Boundary terms in a cluster bound for the Hubbard model on the chain at n = 1

Spin-½ electrons move on an infinite one-dimensional lattice. The bonds are j–(j+1). Each site has two bonds.

  H = −Σ_bonds t T_ij + Σ_sites (U/2) q_i²,

with T_ij = Σ_σ (c†_iσ c_jσ + h.c.) and q_i = n_i − 1. Here t = 1 and U = 4. There is n = 1 electron per site, and e is the ground-state energy per site.

Take 5 consecutive sites, numbered 1 to 5. Which equalities between the means of equivalent operators raise its lower bound on e most, once the weights of H's own terms are optimized?

Bounds are rounded outwards (lower ones down, upper ones up). Gaps and percentages come from the printed numbers.

Averaging a ground state over the lattice's symmetries keeps its energy and gives equivalent terms equal means. So if a cluster operator h has the same total coefficient, for each type of term, as one cell of H, then e = ⟨h⟩, which is at least the lowest level λ of h over all sectors of particle number and Sᶻ. Particle–hole symmetry makes a chemical potential unnecessary. A cluster's means refer to the lowest state of h, or to a mixture if there are several. The cluster has the bonds 12 23 34 45. Equal weights give
  h = −0.25(T_12 + T_23 + T_34 + T_45) + 0.4(q_1² + q_2² + q_3² + q_4² + q_5²),
and e ≥ −0.69890. The largest sector has 100 states. Some of the means that should agree are (uncertified)
  q_1² 0.169, q_2² 0.250, q_3² 0.222;
  T_12 1.281, T_23 0.964.
The optimized weights round to
  h = −0.3(T_12 + T_45)/2 − 0.7(T_23 + T_34)/2 + 0.02(q_1² + q_5²)/2 + 1.17(q_2² + q_4²)/2 + 0.81 q_3².
With 0, 1, 2, … electrons the lowest levels are about 2.00, 0.79, −0.07, −0.50, −0.609, −0.620, −0.609, −0.50, −0.07, 0.79, 2.00. The proved minimum gives e ≥ −0.62029. A separate certificate, not shown, has less rounded coefficients, and its own minimum over all particle numbers gives −0.62028.

Upper bounds come from trial states. Uncorrelated sites, filled at random so as to minimize just the on-site terms, have energy 0. A Hartree–Fock state in a doubled cell (local spins up to 0.38, hardly any net spin) gives e ≤ −0.46910. Matrix-product states of bond dimension 16, 40 and 100 give e ≤ −0.57204, −0.57359 and −0.57371. A gap is the distance from a lower bound to −0.57371, relative to the energy 0.57371 gained over the uncorrelated sites.

If operators F and G are equivalent in the lattice, a multiple of F − G may be added to h, and the best one forces ⟨F⟩ = ⟨G⟩. Below, operators are averaged over the permutations generated by (1 5)(2 4). We write S_i for the spin at i, X_ij = Σ_σ (c†_iσ c_jσ + h.c.)(n_i,−σ − ½) and S_ij = ½ c†_i σ c_j + h.c. (σ being the Pauli matrices). For the five types of operator whose means disagree most, among simple ones on up to three orbitals, imposing just the most violated relation gives
  S_2·S_35 − S_1·S_24, with mean 0.027: e ≥ −0.61973;
  X_13 − X_24, with mean 0.027: e ≥ −0.61780;
  S_1·S_2 − S_2·S_3, with mean 0.025: e ≥ −0.61937;
  q_1² T_34 − q_2² T_45, with mean 0.015: e ≥ −0.61975;
  q_2² T_34 − q_1² T_23, with mean 0.015: e ≥ −0.61939.
Each step below makes such trials and keeps the best, reoptimizing all coefficients.
step | F | G | ⟨F⟩, ⟨G⟩ before | both after | lower bound | its rise as a share of the starting gap
1 | X_13 | X_24 | 0.045, 0.018 | 0.030 | −0.61780 | 5.3%
2 | S_1·S_3 | S_2·S_4 | 0.108, 0.101 | 0.106 | −0.61747 | 0.7%
3 | q_1² S_2·S_3 | q_3² S_1·S_2 | −0.047, −0.052 | −0.051 | −0.61698 | 1.1%

At step 3 the largest mismatch, 0.008 between S_1·S_24 and S_2·S_35, would have gained 0.00008, against 0.00049 for the one kept.

Optimizing the weights of H's terms imposes 3 relations and gives −0.62028. Whole families, with P_ij = c†_i↑ c†_i↓ c_j↓ c_j↑ + h.c., Y_ij = Σ_σ (c†_iσ c_jσ + h.c.)(n_i,−σ − n_j,−σ)² and R_kij = c†_k↑ c†_k↓ (c_i↓ c_j↑ + c_j↓ c_i↑) + h.c., add to that:
family | more relations | lower bound | share of that gap closed
+ q_k² S_i·S_j | 6 | −0.61761 | 5.7%
+ X_ij | 2 | −0.61767 | 5.6%
+ q_k² T_ij | 4 | −0.61850 | 3.8%
+ S_i·S_j | 2 | −0.61862 | 3.6%
+ P_ij | 2 | −0.61926 | 2.2%
+ q_i q_j | 2 | −0.61928 | 2.1%
+ S_k·S_ij | 2 | −0.61947 | 1.7%
+ R_kij | 2 | −0.61975 | 1.1%
+ q_k T_ij | 2 | −0.61993 | 0.8%
+ q_i² q_j² | 2 | −0.62009 | 0.4%
+ the families on up to two orbitals together | 11 | −0.61723 | 6.5%
+ the families on up to three orbitals together | 27 | −0.61661 | 7.9%
The first eight families' largest mismatches at the optimized weights are q_1² S_2·S_3 −0.044 against q_2² S_3·S_4 −0.057; X_13 0.045 against X_24 0.018; q_1² T_34 0.264 against q_2² T_45 0.249; S_1·S_2 −0.304 against S_2·S_3 −0.329; P_24 −0.011 against P_13 −0.017; q_2 q_4 −0.011 against q_1 q_3 −0.017; S_2·S_35 0.188 against S_1·S_24 0.161; R_324 0.216 against R_213 0.209.
The family Y_ij, with one relation, gains next to nothing alone and has no row. The last row took 0.3 s from a warm start, and the three chosen relations reach 90% of its gain over their starting point.

The gap 0.04290 of the best bound splits among the terms of H by the difference of their uncertified means:
term | coefficient per site | mean in the bound | in the best trial state | part of the gap
q_i² | 2 | 0.2224 | 0.2005 | −0.044
T_ij | −1 | 1.0614 | 0.9747 | 0.087

Result: −0.61661 ≤ e ≤ −0.57371, a gap of 7.5%. The lower bound comes from adding the families on up to three orbitals together, by a separate certificate that is not shown. The best mean-field energy found, −0.46910, is too high by 0.10461 to 0.14751.